The magnetization curve of the spin-(½, 2, 3/2) Heisenberg chain of linked triangles

Each cell n ∈ ℤ has spins aₙ, bₙ and cₙ of lengths ½, 2 and 3/2 (ħ = 1), and

H = H₀ − h Sᶻ_total, with H₀ = Σₙ [aₙ·bₙ + bₙ·cₙ + aₙ·cₙ + 1.5 cₙ·aₙ₊₁].

Bound M, the ground state's Sᶻ per cell, for h ≥ 0.

Bounds on energies, M and h are rounded outwards (lower ones down, upper ones up). Widths come from the printed bounds.

Let e(h) be the ground-state energy per cell. At h = 5.4, the translates of

K = a₂·b₂ + b₂·c₂ + a₂·c₂ + 0.5 c₁·a₂ + c₂·a₃ − 3.5 aᶻ₂ − 1.9 aᶻ₃ − 5.4 bᶻ₂ − 0.25 cᶻ₁ − 5.15 cᶻ₂

add up to H. The lowest sectors of K begin at −16.234 for total Sᶻ = 2 (39 states), −16.564 for 3 (25), −16.870 for 4 (13) and −16.951 for 5 (5). So e(5.4) ≥ −16.951.

Below, L ≤ e comes in the same way from clusters of up to seven spins, with optimized weights. These are separate certificates, which are not printed, and L(5.4) = −16.8383 improves on the bound from K. A matrix-product state with ⟨H₀⟩ ≤ ε and magnetization m (both rounded safely) gives e ≤ U = ε − hm, rounded up. Reversing all spins shows that M ≥ 0 for h > 0. A ground state at h is a trial state at h′, so (h′ − h)M ≤ U(h) − L(h′), and the best h′ on each side gives the last column. A cluster certificate proves M = 4 for h > 7.001.

h | ε | m | U | L | proved M
0 | −6.2066 | 0 | −6.2066 | −6.257 | within ±0.30
0.6 | −5.9868 | 0.5839 | −6.3371 | −6.386 | 0.13 to 0.92
1.2 | −5.6709 | 1 | −6.8709 | −6.888 | 0.80 to 1.04
1.8 | −5.6709 | 1 | −7.4709 | −7.493 | 0.97 to 1.61
2.4 | −3.6091 | 2 | −8.4091 | −8.436 | 1.52 to 2.17
3 | −0.6341 | 3 | −9.6341 | −9.71 | 1.99 to 3.01
3.6 | −0.6341 | 3 | −11.4341 | −11.4396 | 2.87 to 3.01
4.2 | −0.6341 | 3 | −13.2341 | −13.2367 | 2.990 to 3.004
4.8 | −0.6341 | 3 | −15.0341 | −15.0368 | 2.995 to 3.007
5.4 | −0.6341 | 3 | −16.8341 | −16.8383 | 2.997 to 3.044
6 | 0.0864 | 3.1205 | −18.6366 | −18.66 | 2.99 to 3.40
6.6 | 2.6755 | 3.5341 | −20.6495 | −20.674 | 3.31 to 3.80
7.2 | 5.875 | 4 | −22.925 | −22.925 | 4

The trial energy −5.6709 − h exceeds L(1.2) by at most 0.0171 and L(1.8) by at most 0.0221, so 1 − 0.0171/(h − 1.2) ≤ M ≤ 1 + 0.0221/(1.8 − h) in between. For 1.35 ≤ h ≤ 1.65, this keeps M within 0.88 to 1.15, where 1 is 1/4 of saturation. The trial state at h = 1.2 has, averaged over n, ⟨aᶻₙ⟩ = 0.176, ⟨bᶻₙ⟩ = 1.357, ⟨cᶻₙ⟩ = −0.533, ⟨aₙ·bₙ⟩ = 0.138, ⟨bₙ·cₙ⟩ = −3.892, ⟨aₙ·cₙ⟩ = −0.140 and ⟨cₙ·aₙ₊₁⟩ = −1.185.

The trial energy −0.6341 − 3h exceeds L(3) by at most 0.0759 and L(5.4) by at most 0.0042, so 3 − 0.0759/(h − 3) ≤ M ≤ 3 + 0.0042/(5.4 − h) in between. For 3.6 ≤ h ≤ 4.8, this keeps M within 2.87 to 3.01, where 3 is 3/4 of saturation. The trial state at h = 3 has, averaged over n, ⟨aᶻₙ⟩ = −0.325, ⟨bᶻₙ⟩ = 1.966, ⟨cᶻₙ⟩ = 1.359, ⟨aₙ·bₙ⟩ = −0.925, ⟨bₙ·cₙ⟩ = 2.603, ⟨aₙ·cₙ⟩ = −0.665 and ⟨cₙ·aₙ₊₁⟩ = −1.098.

At h = 4.2, the rows 3.6 and 5.4 give (−11.4396 + 13.2341)/0.6 ≤ M ≤ (−13.2341 + 16.8383)/1.2. That interval depends on the cluster (a run of sites in the order a₁, b₁, c₁, a₂, …) as follows. The row c₁…a₃ beats the −16.951 of K on the same cluster, because K has simple weights in place of the optimal ones.

best of up to three clusters of each length, by the sum of both L | L(3.6) | L(5.4) | M(4.2) | width, as a part of saturation | time
a₁…a₂ | −11.643 | −16.885 | 2.65 to 3.05 | 10% | 0.06 s
c₁…a₃ | −11.517 | −16.868 | 2.86 to 3.03 | 4.3% | 0.2 s
a₁…c₂ | −11.448 | −16.85 | 2.976 to 3.014 | 0.95% | 0.3 s
first table (up to 7 spins) | −11.4396 | −16.8383 | 2.990 to 3.004 | 0.35% | 1 s

The rounded table can't prove an exactly flat plateau, but it limits how wide one can be. A state of magnetization M has ⟨H₀⟩ ≥ L + hM for every row of the first table. To be a ground state it must lie at or below every trial energy, which is possible only between the fields listed here for chosen values of M.

M | ⟨H₀⟩ ≥ | lowest h | highest h
0 | −6.257 | 0 | (−5.9868 + 6.257)/0.5839 ≤ 0.47
1 | −5.688 | (−5.688 + 5.9868)/(1 − 0.5839) ≥ 0.71 | (−3.6091 + 5.688)/(2 − 1) ≤ 2.08
2 | −3.636 | (−3.636 + 5.6709)/(2 − 1) ≥ 2.03 | (−0.6341 + 3.636)/(3 − 2) ≤ 3.01
3 | −0.6367 | (−0.6367 + 3.6091)/(3 − 2) ≥ 2.97 | (0.0864 + 0.6367)/(3.1205 − 3) ≤ 6.01